The lowest energy per electron in the attractive Hubbard model on the honeycomb lattice with second-neighbour bonds

Spin-½ electrons move on an infinite two-dimensional lattice with sites A and B in each cell. Each cell's bonds, with the far end's cell offset in brackets, are of two types:
  α (first neighbours): A–B, B–A(1,0), B–A(0,1), with t = 1
  β (second neighbours): A–A(1,0), B–B(1,0), A–A(0,1), B–B(0,1), A–A(1,−1), B–B(1,−1), with t = −0.5
Each site has nine bonds.

  H = −Σ_bonds t T_ij + Σ_sites U d_i,

with T_ij = Σ_σ (c†_iσ c_jσ + h.c.), n_i = n_i↑ + n_i↓ and d_i = n_i↑ n_i↓. Here U = −4. What is the least x = x_c for which H + xN ≥ 0 at every electron number N? Then −x_c is the infimum of the energy per electron.

Bounds are rounded outwards (lower ones down, upper ones up), and Lanczos's values of Δ up. Percentages come from the printed bounds.

A lower bound on x_c. A pair of energy Δ shows that x_c ≥ −Δ/2. At wave vector k the one-electron levels solve ε² − (2 cos k₁ + 2 cos k₂ + 2 cos(k₁ − k₂))ε − 1.5 − cos k₁ − cos k₂ + 0.5 cos 2k₁ + cos(k₁ + k₂) − cos(k₁ − k₂) + 0.5 cos 2k₂ + cos(2k₁ − k₂) + cos(k₁ − 2k₂) + 0.5 cos(2k₁ − 2k₂) = 0. Apply c†_A↑ c†_A↓ + c†_B↑ c†_B↓, summed over the cells R with phase exp(ik·R) at k = (0, 0), to the empty lattice. Lanczos's recursion from this state has the diagonal elements −4, 14/3, 1904/501, ≈4.3910, ≈4.2232 and squared couplings 18, 167/9, ≈16.111, ≈14.707. Numbers marked ≈ are rounded from exact fractions, which the later steps use. Two vectors give Δ = 1/3 − √(169/9 + 18) ≤ −5.7311, and further ones −6.0404, −6.1042 and −6.1165.
A larger basis has every configuration, up to translation, that H reaches in a few steps from a pair within one site. With 128 of them, the lowest Δ is about −6.118 at k = (0, 0), −5.846 at (0, π/2), −5.476 at (0, π), −5.778 at (π/3, −π/3), −5.441 at (2π/3, −2π/3), −5.699 at (2π/3, 2π/3) and −5.552 at (π, π/2). At k = (0, 0) the proved bounds are:
steps | configurations | x_c is at least
1 | 20 | 2.8781
2 | 62 | 3.0425
3 | 128 | 3.0590
4 | 218 | 3.0600
Going on to 818 configurations adds nothing at this precision.
One electron at k = (0, π) has energy at most −2.0000, so x_c ≥ 2, which is no better.

An upper bound. Spread the terms of one cell of H + xN over equivalent places in a cluster operator h, or in several (I, II, …). The whole is then a positive sum of symmetric copies of these, so if the empty state is lowest in each, it is an exact ground state. The table has the least x for which this was proved, with each type of term's total shared equally and with the shares optimized. In equal sharing, each of several clusters counts once for every symmetric copy that it has per cell. All sites are equivalent. Sites are named by position, so B10 is site B of cell (1,0).
row | sites | bonds | equal weights | optimized | excess over 3.06 | seconds
(a) | A00 B00; A00 A01 | 1α; 1β | 10.056 | 7.083 | 131% | <0.1
(b) | A00 B00 A01 | 2α 1β | 5.620 | 4.609 | 51% | <0.1
(c) | A00 B00 A01 A10 | 3α 3β | 3.583 | 3.583 | 17% | <0.1
(d) | A01 B01 A10 B10 A11 | 4α 4β | 4.469 | 4.064 | 33% | 0.1
(e) | A00 B00 A01 B01 A10 | 4α 4β | 3.992 | 3.543 | 16% | 0.2
(f) | B00 A01 B01 A10 B10 A11 | 6α 6β | 3.936 | 3.936 | 29% | 0.2
(g) | A01 B01 A02 B10 A11 B11 | 5α 6β | 3.850 | 3.456 | 13% | 0.3
(h) | A00 B00 A01 B01 A10 B10 A11 | 7α 8β | 3.791 | 3.461 | 13% | 1
(i) | A01 B01 A02 B02 B10 A11 B11 | 6α 8β | 3.912 | 3.415 | 12% | 2

Row (a), with sites numbered from 1 as listed, has bonds α 12 in I and β 12 in II. At x = 7.09, take
  h on I = −3 T_12 − 3.999(d_1 + d_2)/2 + 7.087(n_1 + n_2)/2.
  h on II = 3 T_12 − 4.001(d_1 + d_2)/2 + 7.093(n_1 + n_2)/2.
With 1, 2, … electrons the lowest levels are all positive: about 0.54, 0.005, 5.63, 10.18 on I; 0.55, 0.01, 5.64, 10.19 on II. So x_c ≤ 7.09. The table's 7.083 has a separate certificate, not shown, with less rounded coefficients.

Row (b) has bonds α 12 23, β 13. At x = 4.61, take
  h = −3(T_12 + T_23)/2 + 3 T_13 − 8.348(d_1 + d_3)/2 + 0.348 d_2 + 8.603(n_1 + n_3)/2 + 0.617 n_2.
The levels are all positive: about 0.0006, 0.001, 0.002, 0.07, 6.01, 10.44. So x_c ≤ 4.61. The table's 4.609 has a separate certificate.

Row (e) has bonds α 12 23 25 34, β 13 15 24 35. At x = 3.55, take
  h = −1.734(T_12 + T_25)/2 − 1.093 T_23 − 0.173 T_34 + 2.037(T_13 + T_35)/2 + 0.862 T_15 + 0.101 T_24 − 2.707(d_1 + d_5)/2 − 1.515 d_2 − 3.828 d_3 + 0.05 d_4 + 2.79(n_1 + n_5)/2 + 1.519 n_2 + 2.765 n_3 + 0.026 n_4.
The levels are all positive: about 0.003, 0.006, 0.03, 0.05, 0.10, 0.14, 0.22, 0.32, 3.55, 6.20. So x_c ≤ 3.55. The table's 3.543 has a separate certificate.

Row (g) has bonds α 12 23 25 45 56, β 13 15 24 26 35 46. At x = 3.46, take
  h = −1.954(T_12 + T_23 + T_45 + T_56)/4 − 1.046 T_25 + 0.855(T_13 + T_46)/2 + 2.145(T_15 + T_24 + T_26 + T_35)/4 − 2.481(d_1 + d_3 + d_4 + d_6)/4 − 5.519(d_2 + d_5)/2 + 2.667(n_1 + n_3 + n_4 + n_6)/4 + 4.253(n_2 + n_5)/2.
The levels are all positive: about 0.24, 0.003, 0.23, 0.03, 0.26, 0.09, 0.34, 0.18, 0.91, 1.45, 3.95, 5.84. So x_c ≤ 3.46. The table's 3.456 has a separate certificate.

Row (i) is best, and equal weights reach only 3.583. Result: 3.06 ≤ x_c ≤ 3.415. So no larger complex can lie more than 0.355 per electron below the best of the trial states. The upper bound comes from row (i), by a separate certificate that is not shown.